H₄³⁺ as a butterfly: a lower bound from the local energy, built term by term

An electron moves around these fixed nuclei, with positions (x, y, z) in bohr:
  1: charge 1 at (0, 0.5, −0.23)
  2: charge 1 at (0, −0.5, −0.23)
  3: charge 1 at (0.75, 0, 0.22)
  4: charge 1 at (−0.75, 0, 0.22)
E is the ground-state energy. In atomic units, without the constant repulsion between the nuclei, H = −∇²/2 + V, where V is the sum over the nuclei of −(charge)/(distance from the nucleus). Write Δ for ∇².
A variational calculation with many Gaussians gives E ≈ −3.5154 (computed). The task is to prove a lower bound without a basis set.

Terms that are alike share a coefficient, and are written as sums:
  Σ is over all the nuclei
  Σ_A is over nuclei 1 and 2
  Σ_B is over nuclei 3 and 4
  Σ_K is over the pair (1, 2), 1.0 apart
  Σ_L is over the pairs (1, 3), (1, 4), (2, 3) and (2, 4), 1.0 apart
  Σ_T is over the triples (1, 2, 3) and (1, 2, 4)
Inside a sum, a, b and d are the electron's distances from the first, second and third nucleus. So |∇a| = 1 and Δa = 2/a, and c = ∇a·∇b is the cosine of the angle between the directions to the two nuclei. Also r² = x² + y² + z².

The local energy of φ = exp(−S) is
  W = Hφ/φ = V + ΔS/2 − |∇S|²/2.
For any state ψ, integration by parts gives ⟨ψ|H − W|ψ⟩ = ∫|∇ψ − ψ∇φ/φ|²/2 ≥ 0, so E ≥ inf W (Barta's inequality). Here S must be finite inside the region. It may have cusps, but no kink across a surface, which would add a delta function to W. W is concave in the coefficients of S, so optimizing them is a convex problem with one constraint for each configuration, and only a few constraints are active. Adding a multiple of f to S changes W at the rate Δf/2 − ∇S·∇f. It can raise the best bound by at most its coefficient times the sum of these rates, weighted by the active constraints' Lagrange multipliers. Limits are for ε → 0⁺. Where W diverges, the constraint is that its leading coefficient is not negative, and the rates are those of that coefficient. The rates use the printed coefficients. Multipliers and optimized values are only computed. The multipliers add up to 1, apart from those where W diverges, and negligible ones are left out. “Proved” means that W ≥ the bound was verified for all configurations by interval arithmetic on boxes, with 1/r as a coordinate far away, and with each pole bounded through its coefficient. Proved bounds are rounded down, and the gaps and their percentages come from the bounds and E as printed.

Start with S = α Σ_A(a) + β Σ_B(a), a product of orbitals on all the nuclei. W's poles at the nuclei must not be negative, so α ≥ 1 and β ≥ 1. But far away all the ∇a are parallel, so |∇S|² tends to at least 16, and the best bound is only −8. S needs each cusp only near its own nucleus.

Each new term comes from a scan of simple ones, with additive constants sized from the variational calculation. Every candidate in turn is added, with all the coefficients roughly optimized, and one is picked by how close its bound comes to the computed E, with a penalty for a long formula. The other candidates shown are sampled afterwards, favouring those that gain, but leaving out any that beat it or nearly tie. Pairs of the candidates shown are tried too, though some may be skipped. A pair is kept only if it looks clearly better than those tried that include the term picked and have no tiny coefficient. The search also tries dropping a term that it added earlier, or changing any additive constant in it. These tries are reported only when they are adopted.

Round 1. About 130 candidates are tried for a term γf, including these:
  f = Σ_A(a²/(2 + a)), Δf = Σ_A(6/(2 + a) − 6a/(2 + a)² + 2a²/(2 + a)³).
  f = ln(Σ(exp(−a))), for which, with m for the sum, ∇m = Σ((−exp(−a))∇a), Δm = Σ((1 − 2/a) exp(−a)) and Δf = Δm/m − |∇m|²/m².
  f = z/(0.5 + r²)², Δf = 24r²z/(0.5 + r²)⁴ − 20z/(0.5 + r²)³.
  f = Σ_T(ln(a + b + d)).
  f = ln(Σ(1/(2 + a))), for which, with m for the sum, ∇m = Σ((−1/(2 + a)²)∇a), Δm = Σ(2/(2 + a)³ − 2/(a(2 + a)²)) and Δf = Δm/m − |∇m|²/m².
With all the coefficients optimized again:
  f | best γ | bound
  Σ_A(a²/(2 + a)) | −2.1 | −5.33
  ln(Σ(exp(−a))) | −2.1 | −3.64
  z/(0.5 + r²)² | no gain (meaning under about 1% of what is left to gain)
  Σ_T(ln(a + b + d)) | 0.47 | −6.46
  ln(Σ(1/(2 + a))) | −8.9 | −3.97
Keep ln(Σ(exp(−a))), so that S = α Σ_A(a) + β Σ_B(a) + γ ln(Σ(exp(−a))).
With γ = −2, β = 0.03 and α = 0.11, E ≥ −3.648 is proved, which leaves a gap of 0.13 to the computed E.
At the optimum, the active constraints are:
  (1) (0, 0.84, −0.2), 0.34 from nucleus 1: multiplier 0.52
  (2) (0, 0.33, 0.37), 0.62 from nucleus 1: multiplier 0.48

Round 2. About 120 candidates are tried for a term δf, including these:
  f = Σ_K(ln(a + b)), Δf = Σ_K(2/(a(a + b)) + 2/(b(a + b)) − 2(1 + c)/(a + b)²).
  f = Σ_K(1/(0.5 + ab)), Δf = Σ_K(−2a/(b(0.5 + ab)²) − 2b/(a(0.5 + ab)²) − 2c/(0.5 + ab)² + 2a²/(0.5 + ab)³ + 2b²/(0.5 + ab)³ + 4abc/(0.5 + ab)³).
  f = √(0.2 + r²), Δf = 3/√(0.2 + r²) − r²/((0.2 + r²)√(0.2 + r²)).
  f = √(2 + r²), Δf = 3/√(2 + r²) − r²/((2 + r²)√(2 + r²)).
  f = Σ_K(1/(a + b)), Δf = Σ_K(−2/(a(a + b)²) − 2/(b(a + b)²) + 4(1 + c)/(a + b)³).
  f = x²/√(0.2 + r²), Δf = −7x²/((0.2 + r²)√(0.2 + r²)) + 3r²x²/((0.2 + r²)²√(0.2 + r²)) + 2/√(0.2 + r²).
With all the coefficients optimized again:
  f | rates at (1), (2) | weighted sum | best δ | bound
  Σ_K(ln(a + b)) | −0.91, −0.25 | −0.59 | −0.074 | −3.602
  Σ_K(1/(0.5 + ab)) | 1.3, 0.61 | 0.97 | 0.026 | −3.621
  √(0.2 + r²) | −0.65, 0.86 | 0.075 | no gain
  √(2 + r²) | −0.23, 0.53 | 0.13 | 0.68 | −3.568
  Σ_K(1/(a + b)) | 0.96, 0.45 | 0.72 | 0.050 | −3.610
  x²/√(0.2 + r²) | 1.0, 1.5 | 1.2 | 0.028 | −3.609
Keep √(2 + r²), so that S = α Σ_A(a) + β Σ_B(a) + γ ln(Σ(exp(−a))) + δ√(2 + r²).
With δ = 0.68, γ = −2.22, β = −0.132 and α = −0.031, E ≥ −3.57 is proved, which leaves a gap of 0.055.
At the optimum, the active constraints are:
  (1) (0, 0.86, −0.22), 0.36 from nucleus 1: multiplier 0.44
  (2) (0, 0, 0.14), 0.62 from nuclei 1 and 2: multiplier 0.37
  (3) (0, 1.9, −0.6), 1.4 from nucleus 1: multiplier 0.15
  (4) (0.87, 0, 0.27), 0.13 from nucleus 3: multiplier 0.04

Round 3. About 120 candidates are tried for a term ηf, including these:
  f = Σ_A(1/(2 + a²)), Δf = Σ_A(8a²/(2 + a²)³ − 6/(2 + a²)²).
  f = ln(0.5 Σ_A(exp(−1.2a)) + Σ_B(exp(−1.2a))).
  f = 1/(2 + r²), Δf = 8r²/(2 + r²)³ − 6/(2 + r²)².
  f = Σ_K((a − b)²/(a + b)²), Δf = Σ_K(4(a − b)/(a(a + b)²) − 4(a − b)/(b(a + b)²) + 4(1 − c)/(a + b)² − 4(a − b)²/(a(a + b)³) − 4(a − b)²/(b(a + b)³) + 12(1 + c)(a − b)²/(a + b)⁴).
  f = Σ_K(ln(a² + b²)), Δf = Σ_K(12/(a² + b²) − 4a²/(a² + b²)² − 4b²/(a² + b²)² − 8abc/(a² + b²)²).
With all the coefficients optimized again:
  f | rates at (1), (2), (3), (4) | weighted sum | best η | bound
  Σ_A(1/(2 + a²)) | 0.027, −0.66, 0.54, 0.54 | −0.13 | −0.16 | −3.559
  ln(0.5 Σ_A(exp(−1.2a)) + Σ_B(exp(−1.2a))) | 0.51, −0.89, 2.2, −4.0 | 0.065 | 0.20 | −3.560
  1/(2 + r²) | 0.23, −0.68, 0.26, 0.26 | −0.10 | −0.37 | −3.546
  Σ_K((a − b)²/(a + b)²) | 0.23, 1.7, 0.14, 0.16 | 0.76 | 0.0086 | −3.563
  Σ_K(ln(a² + b²)) | −2.1, 4.7, −2.0, −2.3 | 0.42 | 0.0068 | −3.567
Keep 1/(2 + r²), so that S = α Σ_A(a) + β Σ_B(a) + γ ln(Σ(exp(−a))) + δ√(2 + r²) + η/(2 + r²).
With η = −0.4, δ = 0.88, γ = −2.43, β = −0.243 and α = −0.1494, E ≥ −3.547 is proved, which leaves a gap of 0.032.
At the optimum, the active constraints are:
  (1) (0, 1.1, 0), 0.64 from nucleus 1: multiplier 0.53
  (2) (0.36, 0, −0.01), 0.45 from nucleus 3: multiplier 0.27
  (3) (0, 0.6, 0), 0.25 from nucleus 1: multiplier 0.2
  (4) (0.75 + ε, 0, 0.22), on nucleus 3: εW → β − 0.512γ − 1 (to three digits), multiplier 0.078

Round 4. About 120 candidates are tried for a term ζf, including these:
  f = y²/(2 + r²)², Δf = 2/(2 + r²)² − 28y²/(2 + r²)³ + 24r²y²/(2 + r²)⁴.
  f = Σ_B(ln(0.2 + a)), Δf = Σ_B(2/(a(0.2 + a)) − 1/(0.2 + a)²).
  f = Σ_L(ln(a² + b²)), Δf = Σ_L(12/(a² + b²) − 4a²/(a² + b²)² − 4b²/(a² + b²)² − 8abc/(a² + b²)²).
  f = x²y²/(2 + r²)³, Δf = 2x²/(2 + r²)³ + 2y²/(2 + r²)³ − 66x²y²/(2 + r²)⁴ + 48r²x²y²/(2 + r²)⁵.
  f = x²/√(2 + r²), Δf = −7x²/((2 + r²)√(2 + r²)) + 3r²x²/((2 + r²)²√(2 + r²)) + 2/√(2 + r²).
  f = Σ_A(ln(0.2 + a)), Δf = Σ_A(2/(a(0.2 + a)) − 1/(0.2 + a)²).
With all the coefficients optimized again:
  f | rates at (1), (2), (3), (4) | weighted sum | best ζ | bound
  y²/(2 + r²)² | −0.36, 0.22, −0.36, 0 | −0.20 | −0.068 | −3.535
  Σ_B(ln(0.2 + a)) | −1.6, 2.9, −0.11, 5.0 | 0.30 | 0.0061 | −3.546
  Σ_L(ln(a² + b²)) | −7.9, 19, 2.5, 0 | 1.4 | 0.0021 | −3.545
  x²y²/(2 + r²)³ | 0.037, 0.013, 0.027, 0 | 0.029 | 0.19 | −3.541
  x²/√(2 + r²) | 0.56, 0.30, 0.65, 0 | 0.51 | 0.016 | −3.539
  Σ_A(ln(0.2 + a)) | −2.29, 1.55, 2.94, 0 | −0.21 | −0.0043 | −3.545
Keep y²/(2 + r²)², so that S = α Σ_A(a) + β Σ_B(a) + γ ln(Σ(exp(−a))) + δ√(2 + r²) + η/(2 + r²) + ζy²/(2 + r²)².
With ζ = −0.07, η = −0.37, δ = 0.8, γ = −2.362, β = −0.2077 and α = −0.1186, E ≥ −3.5356 is proved, which leaves a gap of 0.020.
At the optimum, the active constraints are:
  (1) (0.4, 0, −0.1), 0.47 from nucleus 3: multiplier 0.39
  (2) (0, 1, −0.5), 0.57 from nucleus 1: multiplier 0.31
  (3) (0.64, 0, −0.84), 1.0 from nuclei 1 and 2: multiplier 0.21
  (4) (0, 0.75, −0.2), 0.25 from nucleus 1: multiplier 0.05
  (5) (0.87, 0, 0.25), 0.12 from nucleus 3: multiplier 0.04

Round 5. About 110 candidates are tried for a term κf, including these:
  f = ln(Σ(1/(0.3 + a))), for which, with m for the sum, ∇m = Σ((−1/(0.3 + a)²)∇a), Δm = Σ(2/(0.3 + a)³ − 2/(a(0.3 + a)²)) and Δf = Δm/m − |∇m|²/m².
  f = Σ_A(ln(2 + a²)), Δf = Σ_A(6/(2 + a²) − 4a²/(2 + a²)²).
  f = 1/Σ(a), for which, with m for the sum, ∇m = Σ((1)∇a), Δm = Σ(2/a) and Δf = 2|∇m|²/m³ − Δm/m².
  f = Σ_L(ln(2 + (a − b)²)), Δf = Σ_L(4(a − b)/(a(2 + (a − b)²)) − 4(a − b)/(b(2 + (a − b)²)) + 4(1 − c)/(2 + (a − b)²) + 8(a − b)²(c − 1)/(2 + (a − b)²)²).
  f = Σ_K(ln(0.5 + (a − b)²)), Δf = Σ_K(4(a − b)/(a(0.5 + (a − b)²)) − 4(a − b)/(b(0.5 + (a − b)²)) + 4(1 − c)/(0.5 + (a − b)²) + 8(a − b)²(c − 1)/(0.5 + (a − b)²)²).
  f = x²/(0.2 + r²), Δf = 2/(0.2 + r²) − 14x²/(0.2 + r²)² + 8r²x²/(0.2 + r²)³.
  f = x²/√(2 + r²).
With all the coefficients optimized again:
  f | rates at (1), (2), (3), (4), (5) | weighted sum | best κ | bound
  ln(Σ(1/(0.3 + a))) | −0.502, 1.06, 0.857, −0.311, −5.36 | 0.083 | no gain
  Σ_A(ln(2 + a²)) | 1.8, −0.94, −0.73, 0.15, −1.2 | 0.22 | 0.013 | −3.5331
  1/Σ(a) | −0.46, 0.28, 0.24, 0.22, 0.057 | −0.029 | −0.020 | −3.5346
  Σ_L(ln(2 + (a − b)²)) | 2.2, −0.41, 0.37, −2.4, −9.3 | 0.32 | 0.027 | −3.5296
  Σ_K(ln(0.5 + (a − b)²)) | 4.7, −1.4, 1.9, −4.3, 1.6 | 1.6 | 0.0026 | −3.5316
  x²/(0.2 + r²) | −4.1, 0.69, −0.18, 1.2, −2.4 | −1.5 | −0.0022 | −3.5326
  x²/√(2 + r²) | 0.17, 0.55, −0.30, 0.62, −1.7 | 0.14 | 0.0046 | −3.5348
Keep Σ_L(ln(2 + (a − b)²)), so that S = α Σ_A(a) + β Σ_B(a) + γ ln(Σ(exp(−a))) + δ√(2 + r²) + η/(2 + r²) + ζy²/(2 + r²)² + κ Σ_L(ln(2 + (a − b)²)).
With κ = 0.028, ζ = −0.06, η = −0.2, δ = 0.73, γ = −2.466, β = −0.218 and α = −0.1174, E ≥ −3.5299 is proved, which leaves a gap of 0.015.

In all, S = −0.1174 Σ_A(a) − 0.218 Σ_B(a) − 2.466 ln(Σ(exp(−a))) + 0.73√(2 + r²) − 0.2/(2 + r²) − 0.06y²/(2 + r²)² + 0.028 Σ_L(ln(2 + (a − b)²))
gives E ≥ −3.5299. The gap is 0.41% of the binding energy, −E.